A particle in a polyomino of 13 squares with one partition

· A B C ·
· D E F G
H I J K L
M · · · ·

A to M are unit squares. A wall of zero thickness stands between B and C. Bound the lowest eigenvalue λ of the continuum −∇² in the lettered region, with ψ = 0 on its walls. Where is the coarse lower bound's slack?

Bounds are rounded outwards (lower ones down, upper ones up). Gaps come from the printed bounds.

Enlarging the region lowers λ, so the enclosing 5×4 box gives λ ≥ π²(1/25 + 1/16) ≥ 1.011. Rounding it into a disc of the same area 13 also lowers it (Faber–Krahn), so λ ≥ 2.4048²π/13 ≥ 1.397. Along a wall-to-wall chord of length ℓ, the kinetic energy is at least π²/ℓ² per unit probability. Summed over the axis-parallel chords through a point, 1/ℓ² is 1/25 + 1/9 = 34/225 in I, J and K; 1/16 + 1/9 = 25/144 in D, E and F; 1/25 + 1/4 = 29/100 in H and L; 1/16 + 1/4 = 5/16 in G; 1/9 + 1/4 = 13/36 in A and B; 1/9 + 1 = 10/9 in C; and no less in M. So λ ≥ 34π²/225 ≥ 1.491.

The inscribed 4×2 rectangle DEFGIJKL gives λ ≤ 5π²/16 ≤ 3.085. A better trial state mixes the normalized ground states of three rectangles, each extended by zero: u₁ on DEFGIJKL (4×2, level 3.085), u₂ on ABDEIJ (2×3, level 3.565) and u₃ on CFK (1×3, level 10.97). Where they overlap, (∫uᵢuⱼ, ∫∇uᵢ·∇uⱼ) is (0.486, 0.834) for u₁u₂; (0.469, 0.805) for u₁u₃. These are rounded to the safe side, and ψ = 10u₁ + 6u₂ + u₃ has ∫ψ² ≥ 204.7 and ∫|∇ψ|² ≤ 563.99, so λ ≤ 2.756.

Hersch's method gives each shared edge its own number p, and adds p∫ψ² over that edge to the energy on one side and −p∫ψ² on the other, which changes nothing in total. Each square then separates into intervals with these Robin coefficients at their ends (∞ at walls), and λ is at least the lowest square's level. The table gives each interval's two coefficients and its ground state, with rounded constants and coordinates measured within the square, and adds up the exact levels, each rounded down.

square | x ends: ground state | y ends: ground state | level ≥
A | (∞, −0.6): sin(1.05x) | (−0.6, ∞): sin(1.05(1−y)) | 1.108 + 1.108 = 2.216
B | (0.6, ∞): sin(1.88(1−x)) | (−1.4, ∞): sinh(1.14(1−y)) | 3.533 − 1.301 = 2.232
C | (∞, ∞): sin(πx) | (−2.7, ∞): sinh(2.67(1−y)) | 9.869 − 7.153 = 2.716
D | (∞, −0.5): sin(1.17x) | (0.3, 0.6): cos(0.905y − 0.32) | 1.358 + 0.819 = 2.177
E | (0.5, 0.3): cos(0.861x − 0.53) | (0.4, 1.4): cos(1.19y − 0.32) | 0.741 + 1.416 = 2.157
F | (−0.3, 1.2): sin(0.642(1−x) + 0.49) | (0.3, 2.7): sin(1.33(1−y) + 0.46) | 0.412 + 1.777 = 2.189
G | (−1.2, ∞): sinh(0.790(1−x)) | (0.2, ∞): sin(1.69(1−y)) | −0.625 + 2.851 = 2.226
H | (∞, −2): sinh(1.92x) | (2.7, ∞): sin(2.41(1−y)) | −3.668 + 5.819 = 2.151
I | (2, −0.5): sin(0.575x + 0.28) | (∞, −0.3): sin(1.35y) | 0.330 + 1.829 = 2.159
J | (0.5, 0.2): cos(0.802x − 0.56) | (∞, −0.4): sin(1.26y) | 0.643 + 1.598 = 2.241
K | (−0.2, 0.9): cos(0.648x + 0.30) | (∞, −0.3): sin(1.35y) | 0.419 + 1.829 = 2.248
L | (−0.9, ∞): sin(0.542(1−x)) | (∞, −0.2): sin(1.43y) | 0.294 + 2.050 = 2.344
M | (∞, ∞): sin(πx) | (∞, −2.7): sinh(2.67y) | 9.869 − 7.153 = 2.716

Hence λ ≥ 2.151, set by H. Subdividing tightens this. Each row below uses the optimal p on its grid for the lower bound, and Rayleigh–Ritz with piecewise biquadratic functions for the upper one. Graded parts grow as 1:3:5:… from both ends.

parts per side | numbers p | functions | lower | upper | gap/upper | time
1 | 16 | 33 | 2.203 | 2.438 | 9.6% | 9 ms
2 equal | 84 | 169 | 2.254 | 2.402 | 6.2% | 20 ms
4 equal | 376 | 753 | 2.304 | 2.385 | 3.4% | 50 ms
8 equal | 1584 | 3169 | 2.334 | 2.376 | 1.8% | 0.2 s
8 graded | 1584 | 3169 | 2.352 | 2.370 | 0.76% | 0.2 s
16 graded | 6496 | 12993 | 2.3628 | 2.3685 | 0.24% | 0.9 s

The certificate's 2.151 closes 75% of the gap between the chords' 1.491 and the upper bound 2.3685.

With undivided squares, the best p makes all 13 levels equal, and their Lagrange multipliers act as probabilities. On the best trial state the 13 inequalities have a total slack of 2.3685 − 2.203 ≈ 0.17. The shares, uncertified, are:

square | multiplier | trial probability | slack
E | 30.7% | 30.2% | 41.8%
F | 17.7% | 16.3% | 24.2%
J | 13.5% | 15.3% | 0.5%
D | 10.5% | 11.3% | 1.3%
K | 10.0% | 10.6% | 0.3%
I | 5.1% | 5.2% | 9.9%
B | 4.5% | 3.9% | 11.0%
A | 2.9% | 2.6% | 0.7%
G | 2.2% | 2.2% | 1.5%
L | 1.8% | 1.8% | <0.1%
C | 0.8% | 0.5% | 6.2%
H | 0.3% | 0.1% | 2.5%
M | <0.1% | <0.1% | 0.1%